Is there a gap in a dipole-conserving chain of thin-torus type?

Each site of an infinite chain has the states |0⟩, |1⟩, and H = Σhᵢ, where hᵢ acts on 5 consecutive sites as P₁ + P₂, with orthogonal projectors on
P₁: 2|01010⟩ − |10001⟩
P₂: the span of |00011⟩, |00110⟩, |00111⟩, |01001⟩, |01011⟩, |01100⟩, |01101⟩, |01110⟩, |01111⟩, |10010⟩, |10011⟩, |10110⟩, |10111⟩, |11000⟩, |11001⟩, |11010⟩, |11011⟩, |11100⟩, |11101⟩, |11110⟩, |11111⟩
Bound Δ, the infimum of the positive spectrum over all finite defects and domain walls between zero-energy states.

All bounds are rounded outwards (lower ones down, upper ones up). The percentage width comes from the printed bounds, as does the percentage after “at least”, which is rounded down.

The moves conserve the count N(1). Up to period 3, the repeating pattern on which no term acts is 0.

Upper bounds. H maps a finite defect in such patterns only to other shapes and positions of it, and any positive level among these is at least Δ. A search of thousands of defects for low levels gave these examples:
- …000 10000101 000…, …000 100010001 000… and …000 10100001 000… form a closed class, which stays in place. On it 5H = [[4,−2,0], [−2,2,−2], [0,−2,4]]. Here there is 1 zero mode, and the next level is 4/5.
- …000 10100000101 000…, …000 100010000101 000…, …000 101000010001 000…, …000 1000100010001 000… and …000 1000010100001 000… form a closed class, which stays in place. On it 5H = [[8,−2,−2,0,0], [−2,5,0,−2,0], [−2,0,5,−2,0], [0,−2,−2,3,−2], [0,0,0,−2,4]]. Here there is 1 zero mode, and the next level is at most 0.7406, a root of 125x³ − 500x² + 615x − 232.
- …000 1010000101 000…, …000 10001000101 000…, …000 10100010001 000…, …000 10000101001 000…, …000 10010100001 000… and …000 100010010001 000… form a closed class, which stays in place. On it 5H = [[8,−2,−2,0,0,0], [−2,6,0,−2,0,−2], [−2,0,6,0,−2,−2], [0,−2,0,14,0,0], [0,0,−2,0,14,0], [0,−2,−2,0,0,12]]. Here the lowest level is (8 − 2√6)/5 ≤ 0.6203.

On 6 sites, h₁+h₂ splits the strings on which it acts into connected classes:
000011 (and 9 more with this spectrum): 1
000110 (and 35 more with this spectrum): 2
001010 010001 (and 1 more with this spectrum): [[4,−2], [−2,1]]/5, eigenvalues 0, 1
010101 100011 (and 1 more with this spectrum): [[4,−2], [−2,6]]/5, characteristic polynomial 5x² − 10x + 4, eigenvalues (5 − √5)/5, (5 + √5)/5

On 9 sites, h₁+h₂+h₃+h₄+h₅ has these lowest classes:
000000011 (and 17 more with this spectrum): 1
000001010 000010001 (and 4 more with this spectrum): [[4,−2], [−2,1]]/5, eigenvalues 0, 1
000010101 000100011 (and 1 more with this spectrum): [[4,−2], [−2,6]]/5, characteristic polynomial 5x² − 10x + 4, eigenvalues (5 − √5)/5, (5 + √5)/5
000101001 001000101 (and 1 more with this spectrum): [[9,−2], [−2,1]]/5, characteristic polynomial 5x² − 10x + 1, eigenvalues (5 − 2√5)/5, (5 + 2√5)/5
001001010 001010001 010001001 (and 1 more with this spectrum): [[14,−2,0], [−2,5,−2], [0,−2,6]]/5, characteristic polynomial 25x³ − 125x² + 176x − 68, eigenvalues 0.640, 1.47, 2.89
001010010 010001010 010010001 (and 3 more with this spectrum): [[14,−2,0], [−2,5,−2], [0,−2,11]]/5, characteristic polynomial 25x³ − 150x² + 271x − 134, eigenvalues 0.805, 2.30, 2.90
010100001 100001010 100010001: [[4,0,−2], [0,4,−2], [−2,−2,2]]/5, eigenvalues 0, 4/5, 6/5
100101001 101000101: [[14,−2], [−2,1]]/5, characteristic polynomial 5x² − 15x + 2, eigenvalues (15 − √185)/10, (15 + √185)/10

A short certificate, checked exactly, is M = 0.25{h₁,h₂} + 0.3{h₂,h₃} − 0.1{h₃,h₄} + 0.3{h₄,h₅} + 0.25{h₅,h₆} + 0.17{h₁,h₃} + 0.35{h₂,h₄} + 0.35{h₃,h₅} + 0.13{h₄,h₆} + 0.3{h₁,h₄} + 0.38{h₂,h₅} + 0.32{h₃,h₆} + 0.5{h₁,h₅} + 0.5{h₂,h₆} + {h₁,h₆} + ΣᵢΣ_P aᵢ(P) Pᵢ ≥ 0, where h = ΣP:
projector | a₁, a₂, a₃, a₄, a₅, a₆ | 1 − Σa
P₁ | 0.14, 0.16, 0.1, 0.1, 0.15, 0.15 | 0.2
P₂ | 0.26, 0, 0.15, 0.15, 0, 0.24 | 0.2
The anticommutators have total weight 1 at each distance up to 5, as in H², and farther terms commute and have products ≥ 0. So the translates of M add up to at most H² − 0.2H, and Δ ≥ 0.2.

Lower bounds. Let εₘ be the least nonzero level of m consecutive terms with open ends. Terms more than 4 apart commute, so their products are ≥ 0, and ‖h‖ ≤ 1. Squaring the block and adding its translates, as Knabe did, then gives Δ ≥ (mεₘ − 4²)/(m − 4), which no length below makes positive. More flexibly, a semidefinite program makes Σᵢⱼhᵢhⱼ/(m − |i − j|) − γΣhᵢ/m + Y⊗1 − 1⊗Y ≥ 0 on the block, where Y acts on the excited states of m − 1 terms, within each class of strings that they connect. Over all translates Y cancels and only distant products are missing, so H² ≥ γH and Δ ≥ γ.
m | largest matrix | εₘ ≥ | in the class of | unknowns in Y | γ | seconds
5 | 4 | 0.1055 | 000101001 | 267 | 0.276 | 2
6 | 6 | 0.1055 | 0000101001 | 575 | 0.337 | 4
7 | 6 | 0.0834 | 01010000101 | 1230 | 0.478 | 11

What mattered at m = 7. Each version of that inequality is limited by a worst block state (uncertified), whose products at distance 0, 1, … add up to about the best γ, in units of its energy. With Y = 0 it has 25, ≈0, 25, ≈0, 25, ≈0, 25% of its energy on successive terms (averaged over degenerate states), whereas Y forces equal shares.
version | % of its energy in the leading parts of h | products by distance | γ
Y = 0 | P₁: 56, P₂: 44 | 1.000, ≈0, −1.173, ≈0, −0.163, ≈0, ≈0 | none
no products beyond distance 4 | P₁: 61, P₂: 39 | 1.000, 0.394, −0.190, −0.399, −0.490 | 0.315
full | P₁: 71, P₂: 29 | 1.000, 0.286, −0.113, −0.234, −0.461, ≈0, ≈0 | 0.478

So 0.478 ≤ Δ ≤ 0.6203, a width of 23% of the upper bound. The level ε₇ ≤ 0.0835, with 25, ≈0, 25, ≈0, 25, ≈0, 25% of its energy on successive terms (averaged over its degenerate states), lies at least 82% below Δ: the ends put it inside the bulk gap.